Bounds on the pair-binding energy of an open chain of 7 sites in the attractive Hubbard model

The seven sites have one orbital each, and the six bonds are 1–2–…–7. The Hamiltonian is H = −t Σ hᵢⱼ + U Σ nᵢ↑nᵢ↓, where hᵢⱼ = Σσ (c†ᵢσ cⱼσ + h.c.) hops along a bond. Here t = 1 and U = −4, so energies are in units of t.

E(N) is the lowest energy of this finite lattice model with N electrons and any spin. We bound Δ = E(8) + E(6) − 2E(7).

Bounds are rounded outwards (lower ones down, upper ones up). Differences and percentages come from the printed numbers.

The one-electron levels are ±1.8478, ±1.4142, ±0.7654 and 0, so seven free electrons leave an open shell, with one in the orbital at 0. Site by site, the frontier orbital is (0.50, 0, −0.50, 0, 0.50, 0, −0.50) at 0. The graph is bipartite, so particle–hole symmetry gives E(8) = E(6) − 4.

energy | N = 6 | N = 7 | N = 8 | second difference
free electrons | −8.0548 | −8.0548 | −8.0548 | 0.0000
least interaction energy | −12 | −12 | −16 | −4
best determinant found (upper bounds) | −14.841 | −15.660 | −18.841 | −2.362
Lanczos vector (upper bounds) | −15.583 | −16.705 | −19.583 | −1.756

The Lanczos vectors have spins 0, 1/2 and 0. To prove Δ < 0, a lower bound on E(7) must exceed the mean of its neighbours' upper bounds, −17.583. For each N we minimize ⟨H⟩ over moments for which ⟨A†B⟩ is a positive semidefinite matrix and ⟨A†(Σnᵢ − N)⟩ = 0, averaging over the symmetry (1↔7, 2↔6, 3↔5), and verify the dual solution in interval arithmetic. For N = 7 every multiplet has a member with total Sᶻ = ½, so that is fixed too. Rung 0 draws A and B from 1, cᵢσ, nᵢ, nᵢ↑nᵢ↓, cᵢ↑cᵢ↓ and the spins Sᵢ, and each later rung adds a family, all together with adjoints, spin-rotated images and i ↔ j.

rung | added | most moments | seconds | E(6) ≥ | E(7) ≥ | E(8) ≥ | Δ ≥ | Δ ≤
0 | – | 101 | 0.1 | −20.055 | −20.055 | −24.055 | −10.700 | 4.944
1 | nᵢ↓cᵢ↑ on the 7 sites | 134 | 0.1 | −16.035 | −17.410 | −20.035 | −2.660 | −0.346
2 | c†ⱼ↓cᵢ↑cᵢ↓ on the 6 bonds | 223 | 0.3 | −15.946 | −17.155 | −19.946 | −2.482 | −0.856
3 | nᵢcⱼ↑ on the 6 bonds | 353 | 0.4 | −15.713 | −16.976 | −19.713 | −2.016 | −1.214
4 | c†c and cc on all 21 pairs (the D, Q and G conditions) | 735 | 1.6 | −15.680 | −16.894 | −19.680 | −1.950 | −1.378
5 | c†ₖ↓cᵢ↑cᵢ↓ on the 5 pairs i, k two bonds apart | 837 | 1.9 | −15.661 | −16.869 | −19.661 | −1.912 | −1.428
6 | nᵢcₖ↑ on the 5 pairs i, k two bonds apart | 961 | 2.5 | −15.647 | −16.839 | −19.647 | −1.884 | −1.488
7 | Sᶻᵢcⱼ↑ + S⁻ᵢcⱼ↓ on the 6 bonds | 1166 | 4.2 | −15.621 | −16.787 | −19.621 | −1.832 | −1.592
8 | the spin-½ parts of c†cc, one factor per site, on the 5 connected triples | 1741 | 9.1 | −15.601 | −16.746 | −19.601 | −1.792 | −1.674

Rung 1 is the first to prove Δ < 0, so no chemical potential makes N = 7 the ground state. Moving one electron between two separate copies that hold 7 each lowers their total energy by 1.674 to 1.792. Rung 3 shows that the determinants' −2.362 is too low. The last brackets on the three energies are 0.018, 0.041 and 0.018 wide, which makes that on Δ 0.118 wide, or 6.7% of the trial states' |Δ|.

Rung 8 gives these bounds when it is told less about the sector. With only the mean number fixed, it admits an equal mixture of 6 and 8 electrons, so no list of operators could prove Δ < 0.

rung 8 with | E(6) ≥ | E(7) ≥ | E(8) ≥ | Δ ≥ | Δ ≤
no condition on Sᶻ | −15.601 | −17.607 | −19.601 | −1.792 | 0.048
only ⟨Σnᵢ⟩ = N | −15.604 | −17.633 | −19.604 | −1.798 | 0.100

These are some of the last rung's uncertified moments, with the symmetry-averaged trial states' in brackets.

moment | N = 6 | N = 7 | N = 8
⟨n₁⟩ | 0.629 (0.618) | 1.000 (1.000) | 1.371 (1.382)
⟨n₂⟩ | 1.160 (1.185) | 1.000 (1.000) | 0.840 (0.814)
⟨n₃⟩ | 0.617 (0.587) | 1.000 (1.000) | 1.383 (1.413)
⟨n₄⟩ | 1.188 (1.219) | 1.000 (1.000) | 0.812 (0.781)
Σ⟨nᵢ↑nᵢ↓⟩ | 2.379 (2.376) | 2.548 (2.530) | 3.379 (3.376)

Around other electron numbers, rung 8 gives:

N | E(N) ≥ | E(N) ≤ | Δ ≥ | trial Δ | Δ ≤
3 | −7.308 | −7.307 | – | – | –
4 | −10.868 | −10.861 | 2.040 | 2.067 | 2.081
5 | −12.374 | −12.348 | −1.773 | −1.748 | −1.696
6 | −15.601 | −15.583 | 2.046 | 2.113 | 2.149
7 | −16.746 | −16.705 | −1.792 | −1.756 | −1.674
8 | −19.601 | −19.583 | 2.046 | 2.113 | 2.149
9 | −20.374 | −20.348 | −1.773 | −1.748 | −1.696
10 | −22.868 | −22.861 | 2.040 | 2.067 | 2.081
11 | −23.308 | −23.307 | – | – | –